Ground-state energy of a 1:2 mixture of parallel dipoles with Z = 1 and 5 in 2 dimensions

Classical parallel dipoles of the species P and Q, with moments Z = 1 and 5, fill a plane in the proportions 1:2. The pair energy is Z_i Z_j/r³. The dipoles are normal to the plane, and there is one per unit area on average. Bound E₀, the infimum of the energy per formula unit PQ₂ over all periodic arrangements, with any cell.

Bounds are rounded outwards (lower ones down, upper ones up). Gaps and other differences come from the printed bounds.

Write 1/r³ = (2/√π) ∫ √τ exp(−τr²) dτ. Each Gaussian is nonnegative and so is its transform, so it contributes at least the larger of 0 and ½[(121/3)π/τ − 51], from the mean density and ΣZ² = 51. They cross at τ = (121/153)π. Integrating gives Onsager's smearing bound, E₀ ≥ (4π/3) × 51 × (121/153)^(3/2) ≥ 150.2.

A crystal with the energy ε per particle at density 1 has ερ^(3/2) at density ρ. Coexisting crystals at equal pressure then have the mean energy ⟨ε^(2/5)⟩^(5/2), so the table gives ε^(2/5). It has the pure crystals and the best compounds tried (overall or for this composition), whose free parameters are tuned within a range.
formula | structure type | if unmixed | change | value, at most
P | triangular | – | – | 1.816362
Q | triangular | – | – | 6.582311
PQ | checkerboard | 4.199337 | −0.036 | 4.162964
PQ | alternating rows (b/a = 1.3) | 4.199337 | −0.023 | 4.176473
PQ₂ | double rows (b/a = 3.77) | 4.993661 | −0.025 | 4.969027
PQ₂ | snub square | 4.993661 | −0.022 | 4.972014
PQ₂ | Lieb | 4.993661 | 0.019 | 5.012507
P₂Q | double rows (b/a = 2.58) | 3.405012 | −0.042 | 3.363086
P₂Q | centred honeycomb | 3.405012 | −0.034 | 3.371205
P₄Q | squares in squares | 2.769552 | −0.034 | 2.735275
The lowest combination with the right composition is PQ₂, with E ≤ 165.120. Here PQ₂ is c2mm with a = 1.261 and b/a = 3.771, Q at (0, 0.359), P at (0, 0).

More generally, replace each pair energy by a smooth h_ij(r) that is no larger. If the matrix of Fourier transforms ĥ_ij(k) is positive semidefinite, the sum of h over all pairs and self-pairs is a sum of squares over k, so keeping k = 0 alone gives E₀ ≥ [Σ n_i n_j ĥ_ij(0)/3 − Σ n_i h_ii(0)]/2, where n = 1, 2. A semidefinite program takes h_ij as a Gaussian-smoothed pair energy plus a polynomial in r² times a Gaussian, and interval arithmetic verifies it. Its dual is the relaxed optimum, a set of neighbour shells (uncertified, and counted only above 0.02 neighbours) that no crystal need have. The table has the nearest shell of each kind of pair. Gaps are relative to the size of the upper bound.
method | P around P | Q around P | Q around Q | lower bound | gap | seconds (per Gaussian width)
Gaussians | – | – | – | 150.2 | 9.0% | –
degree 3 | – | 4.71 at 0.96 | 5.08 at 1.25 | 164.199 | 0.56% | 0.6
degree 7 | 3.66 at 1.68 | 4.5 at 0.95 | 4.67 at 1.23 | 164.664 | 0.28% | 0.9
degree 15 | 5.2 at 1.83 | 4.45 at 0.95 | 4.59 at 1.23 | 164.745 | 0.23% | 1.9
degree 25 | 5.07 at 1.82 | 4.44 at 0.95 | 4.59 at 1.23 | 164.746 | 0.23% | 4.4
So 164.746 ≤ E₀ ≤ 165.120. For comparison, PQ₂ has 2 P around P at 1.26, 4 Q around P at 0.92 and 2 Q around Q at 1.21.

Do the species mix? For one species with Z = 1 at density 1, the same method proves an energy ε of at least 4.4463725 per particle. By scaling, a fully separated state, whatever its crystals, has E ≥ 3[Σ n (Z²ε)^(2/5)/3]^(5/2) ≥ 167.174, and the pure crystals above give E ≤ 167.175. The combination above is lower, so mixing saves between 2.054 and 2.429 per formula unit.